Euler–Rayleigh sums for a finite-range well in two dimensions

(a) A particle in two dimensions has H = p² − λv, with ħ = 1, v = 1 + 2r for r < 1 and v = 0 beyond. Enclose the coupling λ₁ above which it has a negative level with angular momentum ℓ = 3. Also bound the next such coupling λ₂ with the same symmetry.
(b) As in (a), with v = 1 + 3r in place of 1 + 2r.

Bounds are rounded outwards (lower ones down, upper ones up). Gaps and percentages come from the rounded numbers as printed.

(a) Writing ψ = r³e^(3iθ)f(r) makes f a radial function in 8 dimensions, with ∇²f = f″ + 7f′/r and weight r⁷. At zero energy f ∝ 1/r⁶ outside, so f′(1) = −6f(1). The regular solution of −∇²f = λvf is Σ(−λ)ᵏfₖ, with f₀ = 1, and each rⁿ in vfₖ puts rⁿ⁺²/((n + 2)(n + 8)) into fₖ₊₁. With cₖ = fₖ(1) + fₖ′(1)/6, Σ(−λ)ᵏcₖ is entire of order ½ and equals Π(1 − λ/λⱼ). Newton's identities give sₖ = Σλⱼ⁻ᵏ, and sₖ^(−1/k) < λ₁ < sₖ₋₁/sₖ.

Order 1:
  f₁ = r²/16 + 2r³/27
  c₁ = 1/12 + 1/9 = 7/36
  s₁ = c₁ = 7/36
so λ₁ ≥ 5.14.

Order 2:
  f₂ = r⁴/640 + 43r⁵/11880 + r⁶/486
  c₂ = 1/384 + 43/6480 + 1/243 = 2077/155520
  s₂ = c₁s₁ − 2c₂ = 49/1296 − 2077/77760 = 863/77760
so λ₁ ≥ 9.49 and λ₁ ≤ 17.53.

Order 3:
  f₃ = r⁶/46080 + 641r⁷/8648640 + 71r⁸/855360 + r⁹/32805
  c₃ = 1/23040 + 641/3991680 + 497/2566080 + 1/13122 = 11143/23514624
  s₃ = c₁s₂ − c₂s₁ + 3c₃ = 6041/2799360 − 14539/5598720 + 11143/7838208 = 9629/9797760
so λ₁ ≥ 10.05 and λ₁ ≤ 11.3.

So 10.05 ≤ λ₁ ≤ 11.30, a gap of 12% of λ₁ itself. Numerically (uncertified) λ₁ ≈ 10.192. On the same scale the lower bounds 5.14, 9.49 and 10.05 miss it by 50%, 6.9% and 1.4%, and the upper bounds 17.53 and 11.30 by 72% and 11%.

Removing the first term from s₂, which works best, gives λ₂ ≥ (863/77760 − 1/11.3²)^(−1/2) ≥ 17.4, against about 31.2 (uncertified).

(b) Order 1:
  f₁ = r²/16 + r³/9
  c₁ = 1/12 + 1/6 = 1/4
  s₁ = c₁ = 1/4
so λ₁ ≥ 4.

Order 2:
  f₂ = r⁴/640 + 43r⁵/7920 + r⁶/216
  c₂ = 1/384 + 43/4320 + 1/108 = 377/17280
  s₂ = c₁s₁ − 2c₂ = 1/16 − 377/8640 = 163/8640
so λ₁ ≥ 7.28 and λ₁ ≤ 13.26.

Order 3:
  f₃ = r⁶/46080 + 641r⁷/5765760 + 71r⁸/380160 + r⁹/9720
  c₃ = 1/23040 + 641/2661120 + 497/1140480 + 1/3888 = 46811/47900160
  s₃ = c₁s₂ − c₂s₁ + 3c₃ = 163/34560 − 377/69120 + 46811/15966720 = 3503/1596672
so λ₁ ≥ 7.695 and λ₁ ≤ 8.6.

So 7.695 ≤ λ₁ ≤ 8.600, a gap of 12% of λ₁ itself. Numerically (uncertified) λ₁ ≈ 7.7920. On the same scale the lower bounds 4.000, 7.280 and 7.695 miss it by 49%, 6.6% and 1.2%, and the upper bounds 13.260 and 8.600 by 70% and 10%.

Removing the first term from s₂, which works best, gives λ₂ ≥ (163/8640 − 1/8.6²)^(−1/2) ≥ 13.6, against about 24.4 (uncertified).